Eight s and d bosons between the U(5), O(6) and SU(3) limits: the lowest L = 0 level

In the interacting boson model of a nucleus, eight bosons occupy one s and five d states. With n_d the number of d bosons, d̃_m = (−1)^m d_(−m) and T_k = [d† × d̃] coupled to rank k,
H = 6 n_d − Q·Q, Q = d†s + s†d̃ − 0.6 (√7/2) T₂,
in units of the quadrupole strength. Bound E, the lowest energy with angular momentum L = 0.

After allowing for any numerical error, bounds are rounded outwards (lower ones down, upper ones up), and gaps come from the printed numbers. In the pair matrices, diagonal elements are rounded down, and the others away from zero.

Q = 0.4 Q′ + 0.6 Q″ mixes generators of O(6) and SU(3), so Q·Q = 0.4 Q′·Q′ + 0.6 Q″·Q″ − 0.42 T₂·T₂. In the labels σ of O(6) and τ of O(5), Q′·Q′ = σ(σ + 4) − τ(τ + 3), while Q″·Q″ = C/2 − 3L(L + 1)/8 with the SU(3) Casimir C = λ² + μ² + λμ + 3λ + 3μ, and T₂·T₂ = [4n_d(n_d + 5) − 4τ(τ + 3) + L(L + 1)]/14. So at L = 0, H = f − 0.4 σ(σ + 4) − 0.3 C, with f = 6.6 n_d + 0.12 n_d² + 0.28 τ(τ + 3), and E is at least the sum of the parts' minima. This L allows τ = 0, 3, 6 with n_d = τ, τ + 2, …, and f is least at n_d = 0, τ = 0. With σ ≤ 8 and C ≤ 16·19 (at λ = 16, μ = 0), E ≥ 0 − 38.4 − 91.2 ≥ −129.60. The first two parts both conserve τ, and together are tridiagonal in n_d, since σ(σ + 4) = 8·12 − P†P with P = d̃·d̃ − s². At τ = 0 the diagonal is (−16, −8.72, 5.92, 27.92, 57.28) and the off-diagonal −0.4·(√560, √840, √648, √176), with no eigenvalue below −24.30. Next, τ = 3 has none below −7.89 and τ = 6 none below 21.07. So E ≥ −24.30 − 91.2 ≥ −115.50.

H is also a sum over 28 pairs, once one-body terms are shared among 7 partners. On the pair states (s², d²) of spin 0, (sd, d²) of spin 2 and d² of spin 4, the pair Hamiltonian, rounded so that its lowest eigenvalues can only fall, is [−1.4286, −4.4722; −4.4722, −0.0115], [−2.09, 2.245; 2.245, 1.5185] and 0.8885, with lowest eigenvalues ≥ −5.2481, −3.166 and 0.8885. So E ≥ 28·(−5.2481) ≥ −146.95. Fixing ⟨L·L⟩ = 0 gives −104.84. That optimum is no state, since its unrounded moments give ⟨|d†s − s†d̃|²⟩ ≈ −55 and ⟨T₃·T₃⟩ ≈ −8.5.

Squares of one-body operators can't be negative, so they can be subtracted from H first, as can any multiple of L·L, which vanishes in this sector. The best choice, rounded, is O₁†·O₁ + 0.4465 L·L, with O₁ = −0.258 d†s + 0.419 s†d̃ + 0.072 (√7/2) T₂. The pair matrices become [−1.5237, −3.9887; −3.9887, 4.5102], [−2.7888, 2.2234; 2.2234, 3.3832] and −3.5068, with lowest eigenvalues ≥ −3.508, −3.5064 and −3.5068. So E ≥ 28·(−3.508) ≥ −98.23. Unrounded, the bound is −98.20. Reoptimized, it falls to −98.93 without the squares of rank 2, while any other one kind can be left out to these digits.

The lowest L = 0 states of the three symmetry limits, and diagonalization (105 states), give upper bounds. The relaxations' moments are uncertified.
source | bound on E | ⟨n_d⟩ | ⟨n_d²⟩ | ⟨Q·Q⟩
U(5) vibrator | ≤ −39.99 | 0 | 0 | 40.00
O(6) γ-soft rotor | ≤ −82.30 | 3.11 | 12.06 | 100.97
SU(3) rotor | ≤ −87.70 | 4.98 | 26.80 | 117.57
diagonalization | ≤ −96.68 | 3.49 | 14.60 | 117.65
with squares (30 ms) | ≥ −98.20 | 3.39 | 15.26 | 118.53
pairs and L·L (20 ms) | ≥ −104.84 | 2.85 | 22.76 | 121.90
So −98.20 ≤ E ≤ −96.68, with the lower bound from the unrounded squares, which aren't printed. Relative to the quadrupole energy 117.65, the gaps are 28% for the separate Casimirs, 16% for the tridiagonal bound, 6.9% for pairs with ⟨L·L⟩ fixed and 1.3% with squares.

Two lower bounds and the upper bound, for even L up to 8:
L | tridiagonal | with squares | E ≤
0 | −115.50 | −98.20 | −96.68
2 | −110.04 | −95.52 | −93.61
4 | −100.96 | −89.27 | −86.68
6 | −88.38 | −79.43 | −76.13
8 | −72.39 | −65.99 | −62.17
E(2) − E(0) lies between 1.16 and 4.59, and the ratio [E(4) − E(0)]/[E(2) − E(0)] between 1.94 and 8.63.